Casimir inequalities for a spin-½ Heisenberg branched chain with five sites and two pendant spins per cell

Each cell n ∈ ℤ has spins aₙ, bₙ, cₙ, dₙ and fₙ of length ½ (ħ = 1), and

H = Σₙ [2 (aₙ·bₙ + cₙ·dₙ + cₙ·fₙ + fₙ·aₙ₊₁) + 3 aₙ·cₙ].

Bound the ground-state energy per cell, e, in exact rationals by adding angular momenta.

Bounds and percentage ranges are rounded outwards (lower ends down, upper ends up), but a fraction's decimal after ≈ is rounded to the nearest. The gap and percentages come from the printed bounds.

Averaged over n, let x = ⟨aₙ·bₙ + cₙ·dₙ⟩/2, y = ⟨aₙ·cₙ⟩ and z = ⟨cₙ·fₙ + fₙ·aₙ₊₁⟩/2, so that e = 4x + 3y + 4z. A block here is two groups of spins, with one coupling inside each and one between them. The pairs in a group of total length A add up to [A(A + 1) − Σs(s + 1)]/2, and groups of lengths A ≥ B have a scalar product in [−B(A + 1), AB]. A block's lowest level, averaged over its images under the lattice's symmetries, is a linear inequality on the means, and a linear program combines these.

Single bonds give x ≥ −3/4, y ≥ −3/4 and z ≥ −3/4, so e ≥ −3 − 9/4 − 3 = −33/4 = −8.25.

Blocks of three spins:
- a₁·(b₁ + c₁) ≥ −½×(1 + 1), so x + y ≥ −1 (the last optimum had −3/2).
- c₁·(d₁ + f₁) ≥ −½×(1 + 1), so x + z ≥ −1 (was −3/2).
- a₂·(f₁ + c₂) ≥ −½×(1 + 1), so y + z ≥ −1 (was −3/2).
Then e = (3/2)(x + y) + (5/2)(x + z) + (3/2)(y + z) ≥ −3/2 − 5/2 − 3/2 = −11/2 = −5.5. An optimal point is x = −1/2, y = −1/2, z = −1/2.

Blocks of four spins:
- a₂·(f₁ + b₂ + c₂) ≥ −½×(3/2 + 1), so x + y + z ≥ −5/4 (was −3/2).
Then e = 3(x + y + z) + (x + z) ≥ −15/4 − 1 = −19/4 = −4.75. An optimal point is x = −1/2, y = −1/4, z = −1/2. Such blocks of five or six gain nothing in x, y and z alone.

All two-group blocks of up to six among seven consecutive spins (ordered a₁, b₁, c₁, d₁, f₁, a₂, …), with 19 unknowns, stay at −19/4.

From above, take products of blocks in which two groups at full length are coupled to their least total spin. The projection theorem gives the moments, and a bond between blocks has their product. Periods of 1 and 2 cells were searched.
- Single spins, repeated every two cells: point a₁, d₁, f₁, b₂, c₂ up and b₁, c₁, a₂, d₂, f₂ down. Then x = −1/4, y = −1/4 and z = −1/4, so e ≤ −11/4 = −2.75.
- Pairs, repeated every cell: couple a₁ with b₁ to a singlet, so that ⟨a₁·b₁⟩ = −3/4; likewise c₁ with d₁; point f₁ up. Then x = −3/4, y = 0 and z = 0, so e ≤ −3.
- Up to five spins, repeated every two cells: couple a₁ + d₁ + f₁ (spin 3/2) with b₁ + c₁ (spin 1) to total spin ½, pointing up, so that, for example, ⟨a₁·b₁⟩ = −5/12, ⟨aᶻ₁⟩ = 5/18 and ⟨bᶻ₁⟩ = −1/6; likewise a₂ + d₂ + f₂ with b₂ + c₂, pointing down. Then x = −5/12, y = −5/12 and z = (−2×25/324 − 2×5/12)/4 = −20/81, so e ≤ −1265/324 ≈ −3.9043.

Numerically, locally translation-invariant density matrices on 11 spins certify e ≥ −4.443 (1 s for the best cluster tried), and a matrix-product state of bond dimension 32 certifies e ≤ −4.406 (2 s). The gap between the rational bounds −19/4 and −1265/324 is 0.846, about 19% of |e| ≈ 4.406. By the numerical bounds, the rational lower bound's own error is 36 to 41% of that gap.

The matrix-product state has x = −0.496, y = −0.338 and z = −0.352 (uncertified). Its excess over −19/4 is the sum of each inequality's slack times its multiplier:

inequality | slack | multiplier | product
x + y + z ≥ −5/4 | 0.064 | 3 | 0.192
x + z ≥ −1 | 0.152 | 1 | 0.152

These products, from the rounded means, add up to 0.344.

With coupling J on the x and z bonds, e = 2Jx + 3y + 2Jz. The inequalities above give:

J | optimal x, y, z | e ≥
0 to 3/2 | −1/4, −3/4, −1/4 | −9/4 − J
3/2 to 12 | −1/2, −1/4, −1/2 | −3/4 − 2J